A ladder of bounds on the lowest ¹A₁, ³A₁ and ³B₂ levels of two electrons on charges 1, 1/2 and 1/2 (equilateral triangle, R = 4 bohr)

Two electrons move in the continuum around fixed point charges: X(1), X(2) and X(3) form an equilateral triangle of side R, where R = 4. In atomic units Ĥ = h₁ + h₂ + 1/r₁₂, with h = −∇²/2 − 1/r_X(1) − (1/2)/r_X(2) − (1/2)/r_X(3). Energies omit the Coulomb energy among the centres, (1/4)/4 + 2·(1/2)/4 = 0.3125. The point group is C2v, with X(1) at (0, 0, 1.73), X(2) at (0, 2.00, −1.73) and X(3) at (0, −2.00, −1.73). In each of the sectors ¹A₁ (totally symmetric), ³A₁ and ³B₂ (transforming like y), the levels are E₀ ≤ E₁ ≤ …, with each multiplet counted once. Enclose E₀.

Bounds are rounded outwards (lower ones and ρ down, upper ones up). Percentage gaps come from the printed numbers.

The simplest bound unites the centres. With the hydrogen-like g_A = −∇²/2 − 2/r_A, h = (1/2)g_X(1) + (1/4)g_X(2) + (1/4)g_X(3), so dropping the repulsion and filling each g's shells gives at least −4 for singlets (1s²) and −2.5 for triplets (1s 2s). The states of h below −0.099 are counted by the eigenvalues above 1 of its Birman–Schwinger kernel. Expanding that in 1518 Sturmians, with a bound on the rest, shows that eigenvalue number 30 is at most 0.963, so there are only 29: 12×a₁ + 7×b₂ + 7×b₁ + 3×a₂. Gaussian orbitals |i⟩ approximate those, and 4×a₁ + b₂ + 2×b₁ + a₂ more allow for correlation. Bounds on their residuals prove h ≥ Σ eᵢ|i⟩⟨i| − 0.099(1 − P), where P projects on all 37. These are the main ones used below, with their radius about the centre of charge, their mean inverse distance from each kind of centre (which shows where they sit) and their e:

orbital | √⟨r²⟩ | ⟨1/r_X(1)⟩ | ⟨1/r_X(2)⟩ | e
1a₁ | 2.30 | 0.96 | 0.27 | −0.7589
2a₁ | 3.21 | 0.36 | 0.44 | −0.4901
1b₂ | 3.68 | 0.28 | 0.40 | −0.4066
3a₁ | 5.6 | 0.29 | 0.18 | −0.2813
2b₂ | 5.1 | 0.26 | 0.25 | −0.2483
4a₁ | 5.6 | 0.24 | 0.24 | −0.2376
5a₁ | 7.1 | 0.19 | 0.18 | −0.2069
3b₂ | 8.1 | 0.15 | 0.17 | −0.1871

¹A₁ has 16·17/2 (a₁⊗a₁) + 8·9/2 (b₂⊗b₂) + 9·10/2 (b₁⊗b₁) + 4·5/2 (a₂⊗a₂) = 227 configurations. ³A₁ has 16·15/2 (a₁⊗a₁) + 8·7/2 (b₂⊗b₂) + 9·8/2 (b₁⊗b₁) + 4·3/2 (a₂⊗a₂) = 190 configurations. ³B₂ has 16·8 (a₁⊗b₂) + 9·4 (b₁⊗a₂) = 164 configurations. Without repulsion a configuration has its bare energy, the sum of its e. A state with an electron outside P is only known to lie above −0.7589 − 0.099 = −0.8579, a ceiling on every bound from these orbitals. Bazley's projection restores part of the repulsion: by Cauchy–Schwarz, 1/r₁₂ is at least the operator that is (Q r₁₂ Q)⁻¹ on a set Q of configurations and 0 elsewhere, so that replacement lowers every level.

Alone in Q, a configuration is lifted by 1/⟨r₁₂⟩, which is less than its true ⟨1/r₁₂⟩, while the others stay at their bare energies. The lowest few are:

sector | configuration | bare | ⟨r₁₂⟩ | bare + 1/⟨r₁₂⟩ | ⟨1/r₁₂⟩
¹A₁ | (1a₁)² | −0.7589 − 0.7589 = −1.5178 | 2.288 | −1.08 | 0.601
¹A₁ | 1a₁ 2a₁ | −0.7589 − 0.4901 = −1.2490 | 3.789 | −0.99 | 0.365
¹A₁ | 1a₁ 3a₁ | −0.7589 − 0.2813 = −1.0402 | 4.995 | −0.84 | 0.279
¹A₁ | 1a₁ 4a₁ | −0.7589 − 0.2376 = −0.9965 | 6.015 | −0.83 | 0.234
³A₁ | 1a₁ 2a₁ | −0.7589 − 0.4901 = −1.2490 | 4.335 | −1.02 | 0.262
³A₁ | 1a₁ 3a₁ | −0.7589 − 0.2813 = −1.0402 | 5.158 | −0.85 | 0.230
³A₁ | 1a₁ 4a₁ | −0.7589 − 0.2376 = −0.9965 | 6.102 | −0.83 | 0.203
³A₁ | 1a₁ 5a₁ | −0.7589 − 0.2069 = −0.9658 | 6.960 | −0.82 | 0.172
³B₂ | 1a₁ 1b₂ | −0.7589 − 0.4066 = −1.1655 | 4.461 | −0.94 | 0.257
³B₂ | 1a₁ 2b₂ | −0.7589 − 0.2483 = −1.0072 | 5.028 | −0.81 | 0.238
³B₂ | 1a₁ 3b₂ | −0.7589 − 0.1871 = −0.9460 | 8.127 | −0.82 | 0.148
³B₂ | 2a₁ 1b₂ | −0.4901 − 0.4066 = −0.8967 | 4.889 | −0.69 | 0.234

With Q made of all configurations of the lowest orbitals (21 s in all), each sector's first two levels are bounded as follows:

orbitals | size of Q in ¹A₁ | E₀ ≥ | E₁ ≥ | size of Q in ³A₁ | E₀ ≥ | E₁ ≥ | size of Q in ³B₂ | E₀ ≥ | E₁ ≥
1 | 1 | −1.2490 | −1.0808 | 0 | −1.2490 | −1.0402 | 0 | −1.1655 | −1.0072
2 | 3 | −1.1017 | −1.0402 | 1 | −1.0402 | −1.0184 | 0 | −1.1655 | −1.0072
3 | 4 | −1.1005 | −1.0402 | 1 | −1.0402 | −1.0184 | 2 | −1.0072 | −0.9460
4 | 5 | −1.0996 | −1.0402 | 1 | −1.0402 | −1.0184 | 2 | −1.0072 | −0.9460
6 | 10 | −1.0968 | −0.9965 | 4 | −1.0166 | −0.9965 | 6 | −0.9460 | −0.9397
9 | 21 | −1.0963 | −0.9642 | 12 | −1.0146 | −0.9642 | 10 | −0.9460 | −0.9395
13 | 34 | −1.0957 | −0.9370 | 21 | −1.0145 | −0.9078 | 21 | −0.9391 | −0.8923
29 | 140 | −1.0944 | −0.9360 | 111 | −1.0133 | ceiling | 105 | −0.9382 | ceiling
33 | 183 | −1.0897 | −0.9322 | 150 | −1.0107 | ceiling | 136 | −0.9366 | ceiling
37 | 227 | −1.0869 | −0.9280 | 190 | −1.0092 | ceiling | 164 | −0.9361 | ceiling

For a normalized ψ of K symmetrized correlated Gaussians, λ = ⟨Ĥ⟩ is an upper bound and r = (Ĥ − λ)ψ is the residual. If λ < ρ ≤ E₁, then (Ĥ − E₀)(Ĥ − ρ) ≥ 0, which gives Temple's E₀ ≥ λ − ‖r‖²/(ρ − λ). Even with half its kinetic energy, h is certified to stay above −1.34. So with T the electrons' kinetic energy and any s > 0, Ĥ + c ≥ (T + s)/2 for c = 2.68 + s/2. Dividing the product by Ĥ + c discounts the residual's short wavelengths, and gives the weighted bound E₀ ≥ λ − μ(ρ + c)/(ρ − λ) for a certified μ ≥ 2⟨r|(T + s)⁻¹|r⟩. Both norms are rounded up far enough to cover the rounding of λ.

¹A₁ has ρ = −0.928, s = 0.5 and c = 2.93:

K | λ | ‖r‖² | μ | Temple's bound | weighted bound | seconds
4 | −1.061 | 0.241 | 0.0341 | −2.88 | −1.575 | 0.3
8 | −1.073 | 0.171 | 0.00981 | −2.26 | −1.209 | 0.7
16 | −1.0767 | 0.0745 | 0.00228 | −1.578 | −1.1074 | 1.3
32 | −1.07763 | 0.0376 | 0.000343 | −1.329 | −1.08222 | 3.1
64 | −1.077759 | 0.0187 | 3.83×10⁻⁵ | −1.203 | −1.078271 | 7.7
128 | −1.0777730 | 0.00701 | 3.87×10⁻⁶ | −1.1246 | −1.0778248 | 22
256 | −1.07777428 | 0.00347 | 6.15×10⁻⁷ | −1.1010 | −1.07778251 | 72

In the last row ρ − λ = 0.14977428, so the weighted bound subtracts 6.15×10⁻⁷·2.002/0.14977428 ≤ 0.00000823.

³A₁ has ρ = −0.858, s = 1 and c = 3.18:

K | λ | ‖r‖² | μ | Temple's bound | weighted bound | seconds
4 | −0.995 | 0.236 | 0.0163 | −2.72 | −1.272 | 0.2
8 | −1.0032 | 0.154 | 0.00588 | −2.07 | −1.0973 | 0.6
16 | −1.0059 | 0.0825 | 0.00146 | −1.564 | −1.0289 | 1.2
32 | −1.00660 | 0.0451 | 0.000240 | −1.311 | −1.01036 | 2.5
64 | −1.006708 | 0.0156 | 2.70×10⁻⁵ | −1.112 | −1.007130 | 6.3
128 | −1.0067193 | 0.00734 | 3.12×10⁻⁶ | −1.0561 | −1.0067681 | 20
256 | −1.00672048 | 0.00363 | 4.85×10⁻⁷ | −1.0312 | −1.00672806 | 71

In the last row ρ − λ = 0.14872048, so the weighted bound subtracts 4.85×10⁻⁷·2.322/0.14872048 ≤ 0.00000758.

³B₂ has ρ = −0.858, s = 1 and c = 3.18:

K | λ | ‖r‖² | μ | Temple's bound | weighted bound | seconds
4 | −0.919 | 0.216 | 0.0180 | −4.46 | −1.605 | 0.2
8 | −0.9286 | 0.140 | 0.00642 | −2.92 | −1.1398 | 0.5
16 | −0.9317 | 0.0881 | 0.00169 | −2.13 | −0.9850 | 1.2
32 | −0.93253 | 0.0403 | 0.000286 | −1.474 | −0.94145 | 3.0
64 | −0.93265 | 0.0174 | 3.60×10⁻⁵ | −1.166 | −0.93377 | 7.1
128 | −0.932672 | 0.00636 | 4.70×10⁻⁶ | −1.0179 | −0.932819 | 20
256 | −0.9326742 | 0.00427 | 8.32×10⁻⁷ | −0.9899 | −0.9327001 | 76

In the last row ρ − λ = 0.0746742, so the weighted bound subtracts 8.32×10⁻⁷·2.322/0.0746742 ≤ 0.0000259.

Here are the lower bounds together. In brackets is each one's gap to the best upper bound, relative to the ionization energy (the ion's ground energy, from a separate trial function, less this level's upper bound: −0.759 + 1.077 = 0.318 for ¹A₁, −0.759 + 1.006 = 0.247 for ³A₁, −0.759 + 0.932 = 0.173 for ³B₂).

method | ¹A₁ | ³A₁ | ³B₂
united centres | −4 (919%) | −2.5 (605%) | −2.5 (906%)
bare | −1.5178 (138%) | −1.2490 (98%) | −1.1655 (135%)
Bazley, one configuration | −1.2490 (54%) | −1.0402 (14%) | −1.0072 (43%)
Bazley, 37 orbitals | −1.0869 (2.9%) | −1.0092 (1.0%) | −0.9361 (2.0%)
Temple | −1.1010 (7.3%) | −1.0312 (9.9%) | −0.9899 (33%)
weighted | −1.07778251 (0.0026%) | −1.00672806 (0.0031%) | −0.9327001 (0.015%)
E₀ ∈ | [−1.07778251, −1.07777428] | [−1.00672806, −1.00672048] | [−0.9327001, −0.9326742]

³A₁ − ¹A₁ is in [0.07104622, 0.07106203], and the first row whose bound on ³A₁ proves that order is "Bazley, one configuration". ³B₂ − ¹A₁ is in [0.14507418, 0.14510831], and the first row whose bound on ³B₂ proves that order is "Bazley, one configuration". Adding 0.3125 for the centres puts ¹A₁ below −0.765, at least 0.140 below separated centres with one 1s electron on a charge 1 and one 1s electron on a charge 1/2 (−1/2 − 1/8 = −0.625), which is not the only way to break up. Adding 0.3125 for the centres puts ³A₁ below −0.694, at least 0.069 below separated centres with one 1s electron on a charge 1 and one 1s electron on a charge 1/2. The lowest triplet is ³A₁, as the same methods give ³B₂ ≥ −0.9327001, ³B₁ ≥ −0.8732 and at least −0.8579 in every other sector. The last trial functions have these means, which are not bounds (Σ runs over the electrons, and equivalent centres are averaged):

state | kinetic energy | r₁₂ | 1/r₁₂ | Σ1/r_X(1) | Σ1/r_X(2)
¹A₁ | 0.583 | 4.00 | 0.310 | 1.327 | 0.644
³A₁ | 0.700 | 5.04 | 0.222 | 1.252 | 0.677
³B₂ | 0.658 | 5.41 | 0.209 | 1.165 | 0.635